Closing an energy window from both sides: 8 electrons in 8 orbitals of the penta-2,4-dieniminium ion with its H7–C1–C2–C3 dihedral at 180°

The penta-2,4-dieniminium ion (C₅H₈N⁺, SMILES C=C/C=C/C=[NH2+], with its heavy atoms numbered from the left), with its H7–C1–C2–C3 dihedral at 180°. Bond lengths in Å: C1–C2 1.34; C3–C4 1.37; C4–C5 1.40; C1–H7 1.08. We keep 8 electrons in 8 delocalized RHF/6-31G orbitals, named by their main parts, and freeze the other 36. Filled in the mean field: 1 = σ(C3–C4), 2 = σ(C1–H7), 3 = π(C3–C4–C5) + π(C1–C2), 4 = π(C3–C4–C5) − π(C1–C2). Empty: 5 = π*(C1–C2) − π*(C3–C4), 6 = π*(C1–C2) + π*(C3–C4), 7 = σ*(C1–H7), 8 = σ*(C3–C4).

H = Σ h_pq E_pq + ½ Σ (pq|rs)(E_pq E_rs − δ_qr E_ps), where E_pq = a_p†a_q + b_p†b_q, and a and b annihilate up and down electrons. Our bounds are for this finite model, defined by these rounded integrals, with h_pq = h_qp, (pq|rs) = (qp|rs) = (rs|pq) and all others zero. Repulsion integrals under 15 were replaced by their mean field. All energies are in millihartree.
h11 = −3479, h22 = −2785, h33 = −2656, h44 = −2478, h55 = −2472, h66 = −2322, h77 = −1871, h88 = −2247, h27 = −191, h34 = 17, h35 = 95, h36 = −96, h45 = 5, h46 = 26, h56 = 100, h78 = −67
(11|11) = 748, (11|22) = 147, (11|33) = 419, (11|44) = 290, (11|55) = 367, (11|66) = 345, (11|77) = 158, (11|88) = 669, (22|22) = 698, (22|33) = 189, (22|44) = 283, (22|55) = 299, (22|66) = 293, (22|77) = 636, (22|88) = 161, (33|33) = 349, (33|44) = 293, (33|55) = 325, (33|66) = 332, (33|77) = 192, (33|88) = 409, (44|44) = 320, (44|55) = 309, (44|66) = 334, (44|77) = 276, (44|88) = 292, (55|55) = 363, (55|66) = 357, (55|77) = 293, (55|88) = 373, (66|66) = 418, (66|77) = 289, (66|88) = 349, (77|77) = 630, (77|88) = 172, (88|88) = 651
(13|13) = 38, (18|18) = 147, (25|25) = 18, (27|27) = 156, (34|34) = 96, (35|35) = 71, (36|36) = 55, (38|38) = 17, (45|45) = 75, (46|46) = 67, (56|56) = 119, (58|58) = 21, (68|68) = 16, (78|78) = 22
(11|27) = 18, (11|34) = 95, (11|35) = −36, (11|36) = 33, (11|45) = 73, (11|56) = −140, (11|78) = 75, (22|34) = −91, (22|35) = 30, (22|36) = 21, (22|45) = −112, (22|46) = −43, (22|56) = 124, (22|78) = −74, (33|27) = 27, (33|34) = 27, (33|35) = −28, (33|45) = 41, (33|46) = 22, (33|56) = −60, (33|78) = 32, (44|27) = 50, (44|34) = −34, (44|36) = −22, (44|46) = 16, (44|56) = 33, (55|18) = 25, (55|27) = 60, (55|35) = −19, (55|36) = 28, (55|45) = −19, (66|18) = 50, (66|27) = 55, (66|34) = −62, (66|35) = −53, (66|46) = 54, (77|27) = −21, (77|34) = −84, (77|35) = 26, (77|36) = 20, (77|45) = −102, (77|46) = −39, (77|56) = 113, (77|78) = −71, (88|27) = 19, (88|34) = 87, (88|35) = −31, (88|36) = 30, (88|45) = 72, (88|56) = −136, (88|78) = 70
(13|14) = 20, (13|58) = −26, (13|68) = 21, (17|18) = 22, (18|34) = −40, (18|35) = −68, (18|36) = 46, (18|45) = −32, (18|46) = 27, (24|25) = −15, (25|26) = 15, (27|28) = −24, (27|34) = −21, (27|45) = −31, (27|46) = −16, (27|56) = 34, (34|35) = 26, (34|45) = 55, (34|46) = −32, (34|56) = −77, (34|78) = 27, (35|36) = −25, (35|46) = −44, (35|56) = 33, (36|45) = −30, (36|46) = −25, (36|56) = −26, (45|46) = 25, (45|56) = −63, (45|78) = 28, (56|78) = −38, (58|68) = −18

We want a narrow window on the energy E of the lowest singlet. Is the lower bound or the trial state more at fault? The variational 2-RDM (two-electron reduced density matrix) lower bound, or bootstrap, is a semidefinite program. Its unknowns are the one- and two-body moments (expectation values), and it minimizes ⟨H⟩ under conditions that the true state meets. The moments that it finds, the minimizer, need not be those of any state. They can be taken real, and averaged over spin rotations and the changes of orbitals' signs that leave H unchanged. We start with the sum rules ⟨N⟩ = 8, ⟨E_pq N⟩ = 8⟨E_pq⟩ and ⟨S²⟩ = 0, and with ⟨O†O⟩ ≥ 0 for every O that removes two electrons (the P condition), adds two (Q) or moves one (G). At each step we try further conditions, going on to larger ones, up to a limit, if none gains much. We shortlist them by their results, and from that list keep the cheapest that gains at least nine tenths as much as the best. We then try some larger trial states, and take the smallest that would gain more than that condition did. As if full CI were out of reach, we allow at most 1499 coefficients.

For orbital 1, say, α1 = a1†a1, β1 = b1†b1, α1′ = 1 − α1, n1 = E11, m1 = 2 − n1, S1 is its spin, and z1 and s1 project on zero and single occupation. A configuration lists the number of electrons in each orbital. The upper bound comes from a cheap configuration-interaction (CI) trial state, here CI in the configurations 22220000, 20220020, 12121001, 22202000, 02220002, 22022000, 22111100 and 22200200, at −14521.507. Its main configurations, with their weights rounded down, are 22220000 95.4%, 22202000 1.3%, 22111100 0.94%, 20220020 0.68%, 22022000 0.55%, 12121001 0.40%. We start from the minimizer's likeliest configuration, and add others, now and later, in order of their gains in perturbation theory. Numbers are computed in floating point unless they are called proved. Proved bounds are rounded outwards. Unproved energies and gains can be off by 1 in their last digit, as we round them so that they add up. Working uses the printed numbers, an expectation value given without working uses the unrounded moments, and a 0 may be a small number rounded.

Step 1. P, Q and G give −14553.129, which leaves a gap of 31.622. We show a few of the moments, rounded, in units of 10⁻⁴. We mostly pick ones that differ a lot from the trial state's, or that a test below depends on.
moment | meaning | trial state | minimizer
m4 | holes in orbital 4 | 435 | 870
n5 | electrons in orbital 5 | 506 | 836
n6 | electrons in orbital 6 | 174 | 529
z2 | σ(C1–H7) empty | 68 | 96
S2·S7 | spin correlation of σ(C1–H7) and σ*(C1–H7) | 0 | −18
E63² | a pair from orbital 3 to orbital 6 | 0 | −1239
E81E63 | electrons from σ(C3–C4) to σ*(C3–C4) and from orbital 3 to orbital 6 | 0 | −977
Against the trial state, the minimizer changes the terms of H that move no electrons by +43.45. Among the others, it saves most on moving two electrons from σ(C3–C4) and orbital 3 to orbital 6 and σ*(C3–C4) (−8.99), then a pair from orbital 3 to orbital 6 (−6.82), then two electrons from σ(C1–H7) and orbital 4 to orbital 5 and σ*(C1–H7) (−5.43).
With K = n5 + n6 + n7 + n8 electrons excited, ⟨K(K − 1)⟩/⟨K⟩ would be 1 for double excitations alone. It is 1.00 in the trial state and 2.13 in the minimizer, whose excitations come in larger bunches.

Erdahl's T1 condition is ⟨O†O + OO†⟩ ≥ 0 for any sum O of products of three annihilators. The three-body terms cancel. T2 is like T1, but for products of a creator followed by two annihilators. The negative eigenvalues of the whole T1 matrix, over spin orbitals, add up to −3560 in those units, with most weight on products of the orbitals 257 (6%), 148 (4%), 267 (4%) and 346 (3%). Those of T2 add up to −17073, led by 5†46 (2%), 5†36 (2%), 4†27 (2%) and 4†36 (2%).

To find the numbered tests, we scan thousands of simple inequalities at the minimizer, and pick a few that it breaks, favouring short ones with a large estimated gain.

(1) W = 3 S2·S7 − S2·S5 vanishes unless σ(C1–H7) has an unpaired electron. If only orbital 7 has one too, W ≥ −9/4, and if only 5 has, W ≥ −¼. If both have, W is ½ in the quartet and −½ ± ½√13 in the doublets. So, rounding down, W ≥ −(19/8) s2.
⟨(19/8) s2 + 3 S2·S7 − S2·S5⟩ = (19/8)(15) + 3(−18) − 27 ≈ −45, which is impossible. The trial state gives 0.

(2) X = β2′ + α7 − α2′ takes integer values, so X(X − 1) ≥ 0.
⟨½X(X − 1)⟩ = ⟨α2′ − α2′β2′ − α2′α7 + β2′α7⟩ = 103 − 96 − 98 + 86 = −5, which is impossible. The trial state gives 0.

Three sets in braces give the orbitals for each of O's three factors. Doublet or quartet limits O to that spin. We can ask that a few orbitals have a positive reduced density matrix, with only the electron numbers and spins that the other orbitals can complete. Its higher moments are new unknowns, shared with any other condition on those orbitals. Three-positivity is ⟨O†O⟩ ≥ 0 for every O with terms of degree one and three, with the three-body moments as new unknowns.
A condition's cost is its number of Lagrange multipliers: one for an equation or inequality, and r(r + 1)/2 for each spin block with r rows, which makes 6304 for P, Q and G. Its least eigenvalue is that of its matrix at the current minimizer, in the moments' units, with a row for each distinct product of operators. Its gain is the rise in the bound when we add it and solve again. A density matrix has a row for each allowed state. Higher moments are chosen to make the least eigenvalue as large as possible, even where kept conditions share them.
To search for good orbitals for a type of condition, we estimate the gains of many choices, solve with up to three of the most promising, and list the best. Other candidates may just take the orbitals of a numbered test. In all we solve with 11 conditions, and list 8.
condition | cost | least eigenvalue | gain
(1) alone | 1 | – | 0.179
density matrix of {2,7} | 15 | −1.4 | 0.211
(2) for every choice of orbitals | 56 | – | 0.161
density matrix of {2,5,7} | 105 | −3.1 | 0.388
doublet T2 on {3,6}†{3,4,5}{4,5,6} | 406 | −56 | 0.672
density matrices of {3,4,5}, {3,4,6}, {3,5,6} and {4,5,6} | 420 | −4.3 | 1.568
three-positivity on {3,4,6} | 1094 | −44 | 0.829
doublet T1 on {3,5,6}{2,3,4,5}{3,4,6,7} | 1485 | −62 | 2.572
We keep doublet T1 on {3,5,6}{2,3,4,5}{3,4,6,7}, and the gap falls to 29.050.

We can also lower the upper bound. The trial state has 10 coefficients, one for each spin-adapted configuration, and we try some with more.
trial state | coefficients | fall in energy
the same CI with 12120101, 22201100, 22020200 and 21211010 added | 16 | 9.864
CI with a fixed number of electrons in each group of orbitals (2 in {1,8}, 2 in {2,7}, 2 in {3,6}, 2 in {4,5}) | 150 | −3.604
CISD (up to two electrons moved from 22220000) | 153 | 19.960
CISDTQ (up to four electrons moved from 22220000) | 1195 | 24.420
We move to the same CI with 12120101, 22201100, 22020200 and 21211010 added, at −14531.371, and the gap falls to 19.186.

Step 2. The unit is now 10⁻⁵.
moment | meaning | trial state | minimizer
m4 | holes in orbital 4 | 5160 | 8256
n5 | electrons in orbital 5 | 5426 | 8494
z2 | σ(C1–H7) empty | 652 | 965
S2·S7 | spin correlation of σ(C1–H7) and σ*(C1–H7) | −81 | −154
E81E54 | electrons from σ(C3–C4) to σ*(C3–C4) and from orbital 4 to orbital 5 | 0 | 6967
⟨K(K − 1)⟩/⟨K⟩ is 1.80, against 1.00 in the trial state.

The negative eigenvalues of T1 add up to −21447, led by 257 (8%), 348 (6%), 148 (5%) and 138 (4%). Those of T2 add up to −100258, led by 4†27 (2%), 6†48 (2%), 5†18 (2%) and 5†38 (1%).

(3) W = 3 S2·S7 − S2·S3 vanishes unless σ(C1–H7) has an unpaired electron. If only orbital 7 has one too, W ≥ −9/4, and if only 3 has, W ≥ −¼. If both have, W is ½ in the quartet and −½ ± ½√13 in the doublets. So, rounding down, W ≥ −(19/8) s2.
⟨(19/8) s2 + 3 S2·S7 − S2·S3⟩ = (19/8)(130) + 3(−154) − 32 ≈ −185, which is impossible. The trial state gives 13.6.

(4) This tests the amplitude for moving an electron from σ*(C1–H7) to σ*(C3–C4) with the T2 operators u = b2†a2a7 and v = b7†a7a8, writing (u,v) for ⟨u†v + vu†⟩.
(u,u) = ⟨α2β2′α7 + α2′β2α7′⟩ = ⟨α2′ − α2′β2′ − α2′α7 + β2′α7⟩ = 1030 − 965 − 953 + 850 = −38, which is already impossible
(v,v) = ⟨α7β7′α8 + α7′β7α8′⟩ = ⟨β7 − α7β7 + α7α8 − β7α8⟩ = 956 − 762 + 322 − 298 = 218
(u,v) = ⟨a8†b2†b7a2⟩ = 93
For O = 4u − v, (O,O) = 16(−38) + 218 − 8(93) = −1134, which is impossible. The trial state gives 54.

T2′ extends T2 by letting each of its two squares add its own single annihilators, on any of the same orbitals, to O. Braces limit O to some orbitals.
We solve with 23 conditions, and list 9. From a long list like this one we also drop some at random, but never the best of all.
condition | cost | least eigenvalue | gain
(3) alone | 1 | – | 0.051
(4) with any coefficients | 3 | −68 | 0.193
T2 on {2,7}†{7}{2,8} | 46 | −70 | 0.218
density matrix of {2,3,7} | 105 | −4.8 | 0.164
density matrices of {3,4,5}, {3,4,6}, {3,5,6} and {4,5,6} | 420 | −2.9 | 0.075
density matrices of {1,3,7,8} and {2,4,7,8} | 1890 | −7.4 | 1.335
T1 on {1,2}{2,7,8}{1,3,4,5,6,8} | 2070 | −356 | 1.103
T1 on {2,3,4,5,6,7,8} | 6958 | −404 | 1.426
T2′ on {2,4,5,7}†{5,7,8}{1,2,4,5,6} | 10111 | −235 | 0.941
The last addition has cut the gain of the density matrices of {3,4,5}, {3,4,6}, {3,5,6} and {4,5,6} from 1.568 to 0.075. We keep the density matrices of {1,3,7,8} and {2,4,7,8}, and the gap falls to 17.851.

trial state | coefficients | fall in energy
the same CI with 22110200, 12211001, 22021100 and 22211000 added | 21 | 6.398
CI with no singly occupied orbital (DOCI) | 70 | −24.879
multireference CISD (up to two electrons moved from 22220000 or 22202000) | 261 | 11.773
multireference CISD (up to two electrons moved from 22220000, 22202000 or 22111100) | 560 | 13.152
We move to the same CI with 22110200, 12211001, 22021100 and 22211000 added, at −14537.769, and the gap falls to 11.453.

Step 3. The unit is now 10⁻⁴.
moment | meaning | trial state | minimizer
m4 | holes in orbital 4 | 615 | 816
n5 | electrons in orbital 5 | 616 | 842
z2 | σ(C1–H7) empty | 64 | 91
m2n7 | holes in σ(C1–H7) times electrons in σ*(C1–H7) | 267 | 340
E81E64 | electrons from σ(C3–C4) to σ*(C3–C4) and from orbital 4 to orbital 6 | 0 | −528
Against the trial state, the minimizer changes the terms of H that move no electrons by +22.82. Among the others, it saves most on moving two electrons from σ(C3–C4) and orbital 4 to orbital 6 and σ*(C3–C4) (−2.85), then a pair from orbital 4 to orbital 5 (−2.72), then a pair from σ(C1–H7) to σ*(C1–H7) (−2.55).
⟨K(K − 1)⟩/⟨K⟩ is 1.49, against 0.98 in the trial state.

The negative eigenvalues of T1 add up to −1065, led by 257 (9%), 148 (6%), 168 (5%) and 138 (4%). Those of T2 add up to −4899, led by 5†18 (2%), 5†46 (2%), 2†25 (2%) and 5†48 (2%).

(5) This tests the amplitude for moving an electron from orbital 4 to orbital 5 with the T2 operators u = b2†a2b4, v = b2†a2b5 and w = b7†b4a7.
(u,u) = ⟨α2β2′β4 + α2′β2β4′⟩ = ⟨β2′ − α2′β2′ + α2′β4′ − β2′β4′⟩ = 102 − 91 + 20 − 20 = 11
(v,v) = ⟨α2β2′β5 + α2′β2β5′⟩ = ⟨α2′ − α2′β2′ − α2′β5 + β2′β5⟩ = 102 − 91 − 39 + 39 = 11
(w,w) = ⟨β4α7β7′ + β4′α7′β7⟩ = ⟨α7 − β4′α7 + β4′β7 − α7β7⟩ = 91 − 17 + 16 − 76 = 14
(u,v) = ⟨−b5†b4α2′ + b5†b4β2′⟩ = −(−6) + 9 = 15
(u,w) = ⟨a2†b7†b2a7⟩ = 10
(v,w) = 0
For O = 3u − 2v − 2w, (O,O) = 9(11) + 4(11) + 4(14) − 12(15) − 12(10) + 8(0) = −101, which is impossible. The trial state gives 27.2.

(6) This tests the amplitude for moving an electron from orbital 4 to orbital 5 with the T1 operators u = a2b4a7, v = b2a5a7 and w = b2a4a7.
(u,u) = ⟨α2β4α7 + α2′β4′α7′⟩ = ⟨α7 + α2′β4′ − α2′α7 − β4′α7⟩ = 91 + 20 − 90 − 17 = 4
(v,v) = ⟨β2α5α7 + β2′α5′α7′⟩ = ⟨β2′ − β2′α5 − β2′α7 + α5α7⟩ = 102 − 39 − 80 + 24 = 7
(w,w) = ⟨β2α4α7 + β2′α4′α7′⟩ = ⟨α7 + β2′α4′ − β2′α7 − α4′α7⟩ = 91 + 20 − 80 − 16 = 15
(u,v) = ⟨−a5†b2†b4a2⟩ = −15
(u,w) = ⟨−a2†b4†b2a4⟩ = 0
(v,w) = ⟨−a5†a4β2′ + a5†a4α7⟩ = −(−6) + 8 = 14
For O = 2u + 2v − w, (O,O) = 4(4) + 4(7) + 15 + 8(−15) − 4(0) − 4(14) = −117, which is impossible. The trial state gives 27.1.

We solve with 9 conditions, and list 8.
condition | cost | least eigenvalue | gain
T1 on {2}{7}{4,5} | 13 | −17 | 0.048
T2 on {2,7}†{2,7}{4,5} | 172 | −26 | 0.069
density matrices of {1,2,8}, {1,6,8}, {2,4,5} and {4,5,6} | 420 | −2.1 | 0.136
T2 on {2,4,5,7} | 2380 | −28 | 0.075
three-positivity on {3,4,5,6} | 5732 | −17 | 0.554
T1 on {2,3,4,5,6,7,8} | 6958 | −32 | 0.839
doublet T2 on {2,3,4,5,6}†{1,3,4,5,6}{1,3,4,5,6,8} | 15400 | −28 | 0.620
all of T1 | 15792 | −33 | 1.496
We keep all of T1, and the gap falls to 9.957.

trial state | coefficients | fall in energy
the same CI with 12210101 and 20220011 added | 24 | 1.616
multireference CISD (up to two electrons moved from 22220000, 22202000 or 22111100) | 560 | 6.754
CISDT (up to three electrons moved from 22220000) | 569 | 4.596
CI with at most two singly occupied orbitals | 630 | −21.209
We move to the same CI with 12210101 and 20220011 added, at −14539.385, and the gap falls to 8.341.

Step 4.
moment | meaning | trial state | minimizer
m3 | holes in orbital 3 | 353 | 470
m4 | holes in orbital 4 | 613 | 794
n5 | electrons in orbital 5 | 610 | 817
E54² | a pair from orbital 4 to orbital 5 | −2205 | −2525
E53E64 | electrons from orbital 3 to orbital 5 and from orbital 4 to orbital 6 | 1433 | 1739
⟨K(K − 1)⟩/⟨K⟩ is 1.25, against 0.98 in the trial state.

The whole T1 matrix has hardly any negative part. The negative eigenvalues of T2 add up to −507, led by 4†45 (4%), 5†46 (4%), 7†27 (4%) and 4†35 (4%).

We solve with 10 conditions, and list 7.
condition | cost | least eigenvalue | gain
density matrices of {1,2,3}, {1,2,4}, {1,2,8} and {4,5,6} | 420 | −0.06 | 0.014
density matrix of {3,4,5,6} | 945 | −0.18 | 0.325
doublet T2 on {3,4,5,6} | 2080 | −5.3 | 0.083
three-positivity on {3,4,5,6} | 5732 | −7.6 | 0.302
T1 on {2,3,4,5,6,7,8} | 6958 | 0.02 | 0.000
doublet T2 on {1,2,3,4,5,6,7,8}†{2,4,5,6,7}{2,3,4,5,6,7} | 39340 | −14 | 0.497
T2 on {1,2,3,4,5,6,7,8}†{2,4,5,6,7}{2,3,4,5,6,7} | 46600 | −14 | 0.504
We keep doublet T2 on {1,2,3,4,5,6,7,8}†{2,4,5,6,7}{2,3,4,5,6,7}, and the gap falls to 7.844.

trial state | coefficients | fall in energy
the same CI with 22002200, 02220011, 21210110 and 20202020 added | 29 | 1.708
the same CI with 22002200, 02220011, 21210110, 20202020, 12101201, 12102101, 20221100 and 22121000 added | 35 | 2.602
CISD (up to two electrons moved from 22220000) | 153 | 2.082
multireference CISD (up to two electrons moved from 22220000, 22202000 or 22111100) | 560 | 5.138
We move to the same CI with 22002200, 02220011, 21210110 and 20202020 added, at −14541.093, and the gap falls to 6.136.

We stop here, at our limit of four steps.

These four additions cost 58507. Leaving out each addition in turn would lose 0.000, 0.123, 0.748 and 0.497. So doublet T1 on {3,5,6}{2,3,4,5}{3,4,6,7} could now be dropped. For comparison, with the last trial state, P, Q and G would leave 6.783 with all of T1 at a cost of 15792, or 5.169 with all of T2′ at a cost of 164856.

For the conditions that we kept, the Lagrange multipliers write H as a constant plus terms with nonnegative expectation values (a sum-of-squares certificate, too long to print). Rounding them and the trial state, checking in exact arithmetic and rounding the result outwards proves −14547.229 ≤ E ≤ −14541.092.
Evaluating the certificate in the trial state shows where the remaining gap is, rounded so as to add up: 0.328 in P, 0.550 in Q, 3.302 in G, 0.251 in the density matrices of {1,3,7,8} and {2,4,7,8}, 0.756 in all of T1 and 0.949 in doublet T2 on {1,2,3,4,5,6,7,8}†{2,4,5,6,7}{2,3,4,5,6,7}. The other condition has under 0.001. Full CI, which is affordable here, gives −14546.016, so 4.923 of the gap is the trial state's own error.